Order of two Bloch levels at Γ in a simple cubic lattice with space group Pm3̄m

A particle in the infinite continuum has H = −∇² + V, with

V = 0.4 C₁ + 2 C₂
C₁ = cos(x + y) + cos(x − y) + cyclic
C₂ = cos x cos y cos z

Lengths are in units of a/2π and energies of (2πħ/a)²/2m, for a cube of side a. Reciprocal vectors G = (h, j, l) have integer entries, and |G|² = h² + j² + l².

At Bloch vector k = (0, 0, 0), sector A is even under (x, y, z) → (−x, y, z) and (x, y, −z), and odd under (−y, −x, z). Sector B is even under (y, x, z) and (x, y, −z), and odd under (−y, −x, z). Bound their lowest levels, E_A and E_B, and Δ = E_B − E_A. “+ cyclic” adds the two images, under x → y → z → x, of all the terms before it in its sum.

Bounds are rounded outwards (lower ones down, upper ones up). Percentages and bounds on Δ come from the printed numbers.

Term by term V ≥ −(0.4×6 + 2×1) = −4.4, and subdividing the cell proves V ≥ v = −2.81.

Sector A has symmetrized waves of kinetic energy 1, 2, 4, …, of which nine are needed.

function | kinetic energy t | mean square
f₁ = cos x − cos y | 1 | 1
f₂ = cos x cos z − cos y cos z | 2 | 1/2
f₃ = cos 2x − cos 2y | 4 | 1
f₄ = cos 2x cos y − cos x cos 2y | 5 | 1/2
f₅ = cos 2x cos z − cos 2y cos z | 5 | 1/2
f₆ = cos x cos 2z − cos y cos 2z | 5 | 1/2
f₇ = cos 2x cos y cos z − cos x cos 2y cos z | 6 | 1/4
f₈ = cos 2x cos 2z − cos 2y cos 2z | 8 | 1/2
f₉ = cos 2x cos y cos 2z − cos x cos 2y cos 2z | 9 | 1/4

C₁f₁ = −f₁ + f₄ + f₅
C₂f₁ = −(1/2) f₂ + (1/2) f₇
Vf₁ = −0.4 f₁ − f₂ + 0.4 f₄ + 0.4 f₅ + f₇
C₁f₂ = −f₂ + (1/2) f₃ + f₇ + (1/2) f₈
C₂f₂ = −(1/4) f₁ + (1/4) f₄ − (1/4) f₆ + (1/4) f₉
Vf₂ = −0.5 f₁ − 0.4 f₂ + 0.2 f₃ + 0.5 f₄ − 0.5 f₆ + 0.4 f₇ + 0.2 f₈ + 0.5 f₉

So f₁ has energy θ = 1 − 0.4 = 0.6, and squared couplings (after normalization) w₂ = 1²/2 = 0.5, w₄ = 0.4²/2 = 0.08, w₅ = 0.4²/2 = 0.08 and w₇ = 1²/4 = 0.25. Orthogonal to f₁ and f₂, H ≥ t + v ≥ 4 − 2.81 = 1.19. So E = −0.06 is a lower bound if the Schur complement of H − E on f₁ and f₂ is nonnegative. Each other function lowers that by at most the product of its couplings over t + v − E, which leaves [[a, b], [b, c]], with
a = 0.66 − 0.16/2.25 − 0.25/3.25 ≥ 0.511
c = 0.83 − 0.04/1.25 − 0.25/2.25 − 0.04/3.25 − 0.02/5.25 − 0.0625/6.25 ≥ 0.66
|b| = |−0.5 − 0.1/2.25 − 0.1/3.25| ≤ 0.576
As a > 0 and ac ≥ b², E_A ≥ −0.06. From above, f₁ + u f₂ has energy (0.6 − u + 0.8 u²)/(1 + 0.5 u²), and u = 0.73 gives E_A ≤ 0.24.

Sector B starts at t = 1, 2, 2, …, of which 14 are needed.

function | t | mean square
g₁ = sin x + sin y | 1 | 1
g₂ = sin(x + y) cos z | 3 | 1/4
g₃ = sin 2x + sin 2y | 4 | 1
g₄ = sin(2x + y) + sin(x + 2y) | 5 | 1
g₅ = sin 2x cos z + sin 2y cos z | 5 | 1/2
g₆ = sin(2x − y) − sin(x − 2y) | 5 | 1
g₇ = sin x cos 2z + sin y cos 2z | 5 | 1/2
g₈ = sin(2x + y) cos z + sin(x + 2y) cos z | 6 | 1/2
g₉ = sin(2x − y) cos z − sin(x − 2y) cos z | 6 | 1/2
g₁₀ = sin(2x + 2y) | 8 | 1/2
g₁₁ = sin 2x cos 2z + sin 2y cos 2z | 8 | 1/2
g₁₂ = sin(2x + 2y) cos z | 9 | 1/4
g₁₃ = sin(2x + y) cos 2z + sin(x + 2y) cos 2z | 9 | 1/2
g₁₄ = sin(2x + 2y) cos 2z | 12 | 1/4

C₁g₁ = 2 g₂ + (1/2) g₄ + g₅ + (1/2) g₆
C₂g₁ = (1/4) g₈ + (1/4) g₉
Vg₁ = 0.8 g₂ + 0.2 g₄ + 0.4 g₅ + 0.2 g₆ + 0.5 g₈ + 0.5 g₉
C₁g₂ = (1/2) g₁ + (1/2) g₄ + (1/2) g₅ + (1/2) g₇ + (1/2) g₁₂ + (1/2) g₁₃
C₂g₂ = (1/8) g₃ + (1/8) g₁₀ + (1/8) g₁₁ + (1/8) g₁₄
Vg₂ = 0.2 g₁ + 0.25 g₃ + 0.2 g₄ + 0.2 g₅ + 0.2 g₇ + 0.25 g₁₀ + 0.25 g₁₁ + 0.2 g₁₂ + 0.2 g₁₃ + 0.25 g₁₄

Here θ = 1, and w₂ = 0.8²/4 = 0.16, w₄ = 0.2² = 0.04, w₅ = 0.4²/2 = 0.08, w₆ = 0.2² = 0.04, w₈ = 0.5²/2 = 0.125 and w₉ = 0.5²/2 = 0.125. Keeping g₁ and g₂, with E = −0.82 below 2 − 2.81:
a = 1.82 − 0.16/3.01 − 0.25/4.01 ≥ 1.704
c = 0.955 − 0.0625/2.01 − 0.08/3.01 − 0.0625/6.01 − 0.03/7.01 − 0.015625/10.01 ≥ 0.881
|b| = |0.2 − 0.08/3.01| ≤ 0.174
As a > 0 and ac ≥ b², E_B ≥ −0.82. From above, g₁ + u g₂ has energy (1 + 0.4 u + 0.75 u²)/(1 + 0.25 u²), and u = −0.39 gives E_B ≤ 0.93.

So far −1.06 ≤ Δ ≤ 0.99, which leaves the order open. Now let P project on a sector's n functions of least kinetic energy, listed above or not. Ritz's upper bound ignores the rest. Schur's lower bound keeps the couplings to them, but lowers V to −2.81 among them. Aronszajn's lowers W = V + 2.81 ≥ 0 to WP(PWP)⁻¹PW, and also bounds the second level, which Temple's inequality needs.

sector | n | Ritz (upper) | Schur | Aronszajn | Temple | (upper − best lower)/splitting | time
A | 1 | 0.60 | −1.12 | −0.94 | −6.87 | 204% | 4 ms
A | 3 | 0.23 | −0.04 | 0.00 | −0.30 | 30% | 4 ms
A | 7 | 0.090 | 0.076 | 0.077 | 0.040 | 1.7% | 4 ms
A | 17 | 0.08062 | 0.07987 | 0.07990 | 0.07568 | 0.095% | 4 ms
A | 40 | 0.0800026 | 0.0800014 | 0.0800014 | 0.0799873 | 0.00016% | 6 ms
B | 1 | 1.00 | −0.82 | −0.82 | no bound | 241% | 4 ms
B | 3 | 1.00 | −0.01 | 0.06 | no bound | 124% | 4 ms
B | 9 | 0.90 | 0.77 | 0.78 | 0.34 | 16% | 6 ms
B | 22 | 0.8369 | 0.8354 | 0.8354 | 0.8158 | 0.20% | 6 ms
B | 49 | 0.835730 | 0.835717 | 0.835717 | 0.835392 | 0.0017% | 9 ms

Hence 0.7557144 ≤ Δ ≤ 0.7557286, and A is lower. Among all the levels at this k (uncertified), E_A is shared by bands 2 and 3 and E_B is shared by bands 4 to 6.

First-order perturbation theory gives Δ = 0.4. Second order gives 0.6 − 0.5/1 − 0.16/4 − 0.25/5 ≈ 0.0100 for A, which is provably too low, by about 9.3% of |Δ|. For B it gives 1 − 0.16/2 − 0.16/4 − 0.25/5 ≈ 0.8300, which is provably too low, by about 0.76% of |Δ|.

Against E_B ≈ 0.8357, at n = 9 the Ritz value, 0.8954, is 0.0597 too high and the Schur bound, 0.7726, is 0.0631 too low. The omitted part of the state has mean kinetic energy 6.2 and mean potential −0.4 (uncertified), where the bound assumes −2.81. Giving every omitted function the least of their kinetic energies, 6, makes the Schur bound 0.7693, which multiplies its error by 1.1. Using the floor −4.4 instead makes the Schur bound 0.5784, which multiplies its error by 4.1.